The first light-hole miniband of a GaAs/AlGaAs superlattice with seven layers in 44.5 nm

At zero in-plane momentum, a light hole's envelope u(z) has H = −(d/dz) p (d/dz) + V, with p = (38.1/m) meV nm² for a relative mass m. These model layers repeat without end:

layer | material | d (nm) | V (meV) | m
1 | Al0.2Ga0.8As | 4 | 100 | 0.11
2 | GaAs | 10 | 0 | 0.09
3 | Al0.1Ga0.9As | 5 | 50 | 0.1
4 | Al0.2Ga0.8As | 3.5 | 100 | 0.11
5 | GaAs | 8 | 0 | 0.09
6 | Al0.2Ga0.8As | 4 | 100 | 0.11
7 | GaAs | 10 | 0 | 0.09

Enclose miniband 1 for all Bloch vectors, in meV.

All bounds are rounded outwards (lower ones down, upper ones up). Widths, gaps and percentages come from the printed bounds.

A free (Neumann) cut lets u jump, so it can only lower the levels. A hard (Dirichlet) one forces u = 0, and can only raise them. Neither leaves any dependence on the Bloch vector. Cutting all seven interfaces leaves boxes with levels V + p(jπ/d)², from j = 0 if free and j = 1 if hard. Here p ≈ 346.4, 423.3, 381, 346.4, 423.3, 346.4, 423.3 and pπ²/d² ≈ 214, 41.8, 150, 279, 65.3, 214, 41.8. Rounded outwards, the free levels start 0, 0 and the hard ones 42, 42.

Cutting through the middles of layers 1, 4 and 6 leaves three wells.

between layers | lowest free levels ≥ | lowest hard levels ≤
1 and 4 | 16.03, 56.96 | 18.70, 68.83
4 and 6 | 21.12 | 31.81
6 and 1 | 16.62 | 22.62

Sorted, these put miniband 1 in [16.03, 18.70] and miniband 2 above 16.62, which doesn't separate them.

Each level is certified by a count. A layer's solution with end values u and w gives ⟨H − E⟩ = a(u² + w²) − 2buw, where q = √(|E − V|/p), a = pq cot qd and b = pq/sin qd (hyperbolic if E < V). Adding these forms gives an exact Schur complement, a cyclic matrix in which neighbouring interfaces couple by −b (the last by +b if u is antiperiodic). So the levels below E number Σ ⌊qd/π⌋, over layers with E > V, plus that matrix's negative pivots (Wittrick–Williams).

By Floquet theory the bottom of miniband 1 is the first periodic level. At E = 16.56, with p and q unrounded in the later columns:

layer | E − V | q | qd | a | b
1 | −83.44 | 0.4908 | 1.963 | 176.838 | 48.696
2 | 16.56 | 0.1978 | 1.978 | −36.096 | 91.177
3 | −33.44 | 0.2963 | 1.481 | 125.178 | 54.120
4 | −83.44 | 0.4908 | 1.718 | 181.315 | 63.043
5 | 16.56 | 0.1978 | 1.582 | −0.960 | 83.734
6 | −83.44 | 0.4908 | 1.963 | 176.838 | 48.696
7 | 16.56 | 0.1978 | 1.978 | −36.096 | 91.177

From the interface before layer 1, the diagonal is 140.742, 140.742, 89.082, 306.493, 180.355, 175.878, 140.742 and the corner entry −91.177. These rounded entries have pivots 141, 124, 22.0, 173, 157, 131, 0.32, of the same signs as the exact ones, so the count is 0 + 0 = 0 and the bottom is above 16.56.

The top of miniband 1 is the first antiperiodic level. At E = 16.68:

layer | E − V | q | qd | a | b
1 | −83.32 | 0.4905 | 1.962 | 176.731 | 48.732
2 | 16.68 | 0.1985 | 1.985 | −36.942 | 91.793
3 | −33.32 | 0.2957 | 1.479 | 125.023 | 54.182
4 | −83.32 | 0.4905 | 1.717 | 181.213 | 63.081
5 | 16.68 | 0.1985 | 1.588 | −1.445 | 84.043
6 | −83.32 | 0.4905 | 1.962 | 176.731 | 48.732
7 | 16.68 | 0.1985 | 1.985 | −36.942 | 91.793

From the interface before layer 1, the diagonal is 139.789, 139.789, 88.081, 306.236, 179.768, 175.286, 139.789 and the corner entry 91.793. These rounded entries have pivots 140, 123, 19.5, 155, 154, 129, −0.41, of the same signs as the exact ones, so the count is 0 + 1 = 1 and the top is below 16.68.

Bisecting on the same count gives the levels for each choice of cut:

cut at | bottom ≥ | top ≤ | excess over the last row's width | time
every interface | 0 | 42 | 3.6×10⁴% | –
every barrier | 16.03 | 18.70 | 2202% | 0.2 s
middle of layer 1 only | 16.09 | 18.54 | 2012% | 0.1 s on average
middle of layer 2 only | 15.61 | 18.90 | 2736% | –
middle of layer 3 only | 14.67 | 17.88 | 2667% | –
middle of layer 4 only | 16.554 | 16.716 | 40% | –
middle of layer 5 only | 16.550 | 16.686 | 17% | –
middle of layer 6 only | 16.325 | 16.846 | 349% | –
middle of layer 7 only | 16.25 | 17.27 | 779% | –
no cut | 16.562 | 16.678 | – | 63 ms

The free cut in layer 1 loses about 0.47 at the bottom. Adding γu² just after it and subtracting γu² just before it changes nothing in the uncut crystal, but makes the bound 16.376 at γ = 21, 16.561 at γ = 41 and 14.834 at γ = 83 meV nm. These γ are chosen from the uncut crystal's edge state, as about half, once and twice its p(du/dz)/u ≈ 41.4 there.

With no cut, the bottom is also at most 16.563 and the top at least 16.677, so the width lies in [0.114, 0.116]. Miniband 2 starts in [19.530, 19.531], so the gap above lies in [2.852, 2.854].